Two bosons in a box with two barriers, in one dimension

Two bosons (ħ = m = 1) move in the continuum between hard walls at x = ±3, in the potential v(x) = 0.5χ[−1.5, −0.5] + 2χ[0.5, 1.5], where χ is 1 on its interval and 0 elsewhere. They have the softened dipolar repulsion w(r) = 2/(r² + 0.5625)^(3/2). E is the lowest level, and E′ the second level.

Bounds, including those on w, one-particle levels and Onsager's cost, are rounded outwards (lower ones down, upper ones up). Tabulated gaps come from the printed numbers.

The lowest one-particle levels are:
orbital | free wavenumber | energy to first order in v | certified at least
1 | (1/6)π | 0.137 + 0.616 | 0.517
2 | (1/3)π | 0.548 + 0.589 | 1.074
3 | (1/2)π | 1.234 + 0.151 | 1.363
4 | (2/3)π | 2.193 + 0.503 | 2.762
Dropping w gives E ≥ 2 × 0.517 = 1.034, and w ≥ w(6) ≥ 0.009 raises that to 1.043.

Onsager: w is positive definite, so the two particles with countercharges 0.4 and 0.2 at −1.5 and 1.75 have energy ≥ 0, self-terms included. In place of their repulsion, v gains 0.4w(|x + 1.5|) + 0.2w(|x − 1.75|), at a cost of ½(2 + 0.4² + 0.2²)w(0) + 0.08w(3.25) ≤ 5.220. The new levels give E ≥ 2 × 1.151 − 5.220 = −2.918, worse than dropping w.

A preliminary trial state gives E ≤ 1.77. Bazley's inequality w ≥ P[P(w + c)⁻¹P]⁻¹P − c holds for any projection P and shift c > 0. If P keeps the orbital products with energy under the cutoff 1.77 + c, all others stay at or above 1.77, and a finite matrix gives the bound. For the orbitals (1,1) alone, ⟨w⟩ ≈ 1.897 would become 1/0.6795 − 0.5 ≈ 0.972 at c = 0.5. The cutoff 2.27 keeps (1,1), (1,2), (1,3) and (2,2), where 1/(w + 0.5) ≈ [[0.680, −0.138, −0.126, −0.188], [−0.138, 1.097, 0.529, 0.184], [−0.126, 0.529, 0.901, 0.245], [−0.188, 0.184, 0.245, 1.005]]. From unrounded entries and orbital energies, H becomes [[2.117, 0.116, 0.083, 0.254], [0.116, 2.374, −0.727, −0.036], [0.083, −0.727, 2.997, −0.245], [0.254, −0.036, −0.245, 2.757]], which gives 1.752. The final trial state's main configurations in the first eight orbitals have these uncertified weights.
orbitals | energy | in that matrix's lowest state | in the final trial state
(1,2) | 0.517 + 1.074 = 1.591 | 0.4437 | 0.4657
(1,3) | 0.517 + 1.363 = 1.880 | 0.2264 | 0.2434
(1,1) | 2 × 0.517 = 1.034 | 0.2577 | 0.2038
(2,2) | 2 × 1.074 = 2.148 | 0.0721 | 0.0790
(2,3) | 1.074 + 1.363 = 2.437 | left out | 0.0049
(3,3) | 2 × 1.363 = 2.726 | left out | 0.0013
(2,4) | 1.074 + 2.762 = 3.836 | left out | 0.0010
all others | – | 0.0001 | 0.0009

Rayleigh–Ritz gives upper bounds, and gaps are relative to w's effect, 0.729.
c | cutoff | states | lower | upper | gap | time
0.5 | 2.27 | 4 | 1.752 | 1.779 | 3.7% | 0.10 s
3 | 4.77 | 10 | 1.7629 | 1.7648 | 0.26% | 70 ms
10 | 11.77 | 29 | 1.763320 | 1.763395 | 0.010% | 0.11 s
30 | 31.77 | 86 | 1.763323 | 1.763386 | 0.0086% | 0.14 s
At the fixed cutoff 11.77, c = 0.5 gives 1.763251, c = 5 gives 1.763311, c = 10 gives 1.763320 and c = 11 gives only the omitted states' 11.77 − 11 = 0.77. Altogether 1.763323 ≤ E ≤ 1.763386. Even without w, the enclosures of the orbital energies would leave a gap of 3.3×10⁻⁵.

The same method encloses the other states.
state | bound without w | main orbitals and weight | lower | upper | minus E
second level | 1.591 | (1,1), 45% | 2.210639 | 2.210685 | [0.447253, 0.447362]
third level | 1.880 | (2,2), 45% | 2.630569 | 2.630639 | [0.867183, 0.867316]

Other repulsions give:
w | E | E′ − E
0.2/(r² + 0.5625)^(3/2) | [1.21287, 1.21292] | [0.46513, 0.46525]
0.5/(r² + 0.5625)^(3/2) | [1.42589, 1.42595] | [0.33271, 0.33284]
1/(r² + 0.5625)^(3/2) | [1.63080, 1.63087] | [0.27536, 0.27548]
3/(r² + 0.5625)^(3/2) | [1.82900, 1.82907] | [0.59811, 0.59825]